H in a harmonic well and in an electric field of 2: a moment bootstrap for the energy, and which identities to add

An electron moves at distance r from a nucleus of charge 1 fixed at the origin. A harmonic trap centred on the origin has frequency 2 along z and 0 across. An electric field of 2 is parallel to z. E is the ground-state energy. In atomic units
  H = −∇²/2 + V, with V = −1/r + 2z + 2z².
A large variational calculation gives E ≈ −0.221201 (computed). The task is to prove a lower bound without a basis set.

The configurations are |z| ≤ r. The lowest state is unique and has no nodes, so it is a function of r and z. With Δ = ∇²,
  |∇r|² = 1, |∇z|² = 1, ∇r·∇z = z/r, Δr = 2/r, Δz = 0.

Let ψ be the lowest state, ⟨X⟩ the mean of X with weight |ψ|², and g = ∇ ln ψ. For any function f, ⟨f(H − E)⟩ = 0, which after integrating by parts reads
  ⟨f|g|²/2 + f(V − E) − Δf/4⟩ = 0.
For any vector field Y, integrating by parts gives
  ⟨Y·g + div Y/2⟩ = 0,
where div(h∇v) = ∇h·∇v + hΔv. Here Y and ∇f must stay bounded near the charges, have no jumps, and grow at most like a power, so that no boundary term is left. The bootstrap keeps a few of these identities, forgets that they come from a wave function, and allows any probability distribution of the configuration and of g that satisfies them. The bound is the lowest energy of any allowed distribution. An identity that this distribution already satisfies can't improve it alone. One that it violates may not either, if other distributions tie with it. To prove a bound, add the identities with multipliers, so that f and Y become sums, and κ multiplies the virial theorem, ⟨|g|²/2 − V′/2⟩ = 0, where V′ is the derivative of V with respect to a dilation, which multiplies each term by its degree in length. Completing the square in g gives
  ⟨f(V − E) − κV′/2 − Δf/4 + div Y/2 − |Y|²/(2(f + κ))⟩ ≤ 0, provided that f ≥ 0 and f + κ ≥ 0.
So if the function in these brackets is nowhere negative with E₀ in place of E, then (E − E₀)⟨f⟩ ≥ 0, and E ≥ E₀. “Proved” means that this was verified rigorously for all configurations by Bernstein subdivision. Proved bounds are rounded down, and the gaps and their percentages come from the bounds and E as printed. Limits are for ε → 0⁺, and a vanishing probability can still add to a mean that is large there. The distributions are rounded, so they meet even the kept identities only to within about 3% of their terms.

Each round scans a list of 28 simple identities for single additions, taking each f with its matching Y. It also looks for groups, by adding all the identities up to some degree and, if they gain, dropping the least useful in turn. It sets aside additions that gain too little, are numerically doubtful, or would bring more than 6 new identities or 17 in all. Of the rest it keeps the one with the largest estimate of ln(old gap/new gap)/(n + 1), even if another has a better bound. Here n is the number of identities added, and the gap is to the computed E. Any other additions shown are picked afterwards, and only if their bounds are worse and don't nearly tie. The tests on the distributions also come afterwards, and play no part in the choice.

Start with (1) and (2):
  (1) f = 1: ⟨|g|²⟩/2 − ⟨1/r⟩ + 2⟨z⟩ + 2⟨z²⟩ − E = 0.
  (2) Y = ∇r: ⟨∇r·g⟩ + ⟨1/r⟩ = 0.
With f = 1 and Y = ∇r, E ≥ −1.01 is proved, which leaves a gap of 0.79 to the computed E.
The allowed distribution with the lowest energy is about this one (computed), which no wave function has:
  probability 0.5 at r = 0.5, z = −0.5 (along −z), with g = −∇r
  probability 0.5 at r = 1/ε + 0.5, z = −0.5 (far away, at 90° to +z), with g = −∇r

Round 1. Some of the candidate identities, tested on this distribution with E = −1.01:
  (3) Y = z∇z: ⟨z∇z·g⟩ + 1/2 = 0.
    Here the left side is −0.250 + 0.500 ≈ 0.250.
  (4) Y = ∇z: ⟨∇z·g⟩ = 0.
    Here the left side is 0.500.
  (5) The virial theorem, from ⟨[H, G]⟩ = 0 for the generator G of dilations: ⟨|g|²⟩/2 − ⟨1/r⟩/2 − ⟨z⟩ − 2⟨z²⟩ = 0.
    Here the left side is 0.500 − 0.500 + 0.500 − 0.500 ≈ 0.000.
  (6) f = z: ⟨z|g|²⟩/2 − ⟨z/r⟩ + 2⟨z²⟩ + 2⟨z³⟩ − E⟨z⟩ = 0.
    Here the left side is −0.250 + 0.500 + 0.500 − 0.250 − 0.505 ≈ −0.005.
  (7) Y = z∇r: ⟨z∇r·g⟩ + 3⟨z/r⟩/2 = 0.
    Here the left side is 0.500 − 0.750 ≈ −0.250.
Adding identities to those kept so far would give (computed):
  (3): E ≥ −0.97
  (3) and (4): E ≥ −0.53
  (5): no gain (meaning under about 1% of what is left to gain)
  (6) and (7): no gain
  (4): no gain
Keep (3) and (4). With f = 1 and Y = 1.05∇r + (0.63 + 1.05z)∇z, E ≥ −0.54 is proved, which leaves a gap of 0.32.

Round 2. Some of the candidate identities:
  (8) f = z²: ⟨z²|g|²⟩/2 − 1/2 − ⟨z²/r⟩ + 2⟨z³⟩ + 2⟨z⁴⟩ − E⟨z²⟩ = 0.
  (9) Y = z²∇r: ⟨z²∇r·g⟩ + 2⟨z²/r⟩ = 0.
  (10) Y = z²∇z: ⟨z²∇z·g⟩ + ⟨z⟩ = 0.
  (11) f = r: ⟨r|g|²⟩/2 − ⟨1/r⟩/2 − 1 + 2⟨rz⟩ + 2⟨rz²⟩ − E⟨r⟩ = 0.
  (12) Y = r∇r: ⟨r∇r·g⟩ + 3/2 = 0.
Adding identities to those kept so far would give (computed):
  (7), (8), (9) and (10): E ≥ −0.29
  (11) and (12): E ≥ −0.52
  (7): E ≥ −0.52
  (6) and (7): E ≥ −0.52
  (5): no gain
Keep (7), (8), (9) and (10). Leaving one of them out would give, for example (computed):
  (7), (8) and (9) alone: E ≥ −0.36
  (7), (8) and (10) alone: E ≥ −0.48
With f = 1 + 0.28z² and Y = (1.02 + 0.6z + z²)∇r + (0.781 + 1.36z − 0.25z²)∇z, E ≥ −0.292 is proved, which leaves a gap of 0.071.
One more round was tried, but did not end in a better proved bound.

With 8 identities, the gap is 9.0% of the first one.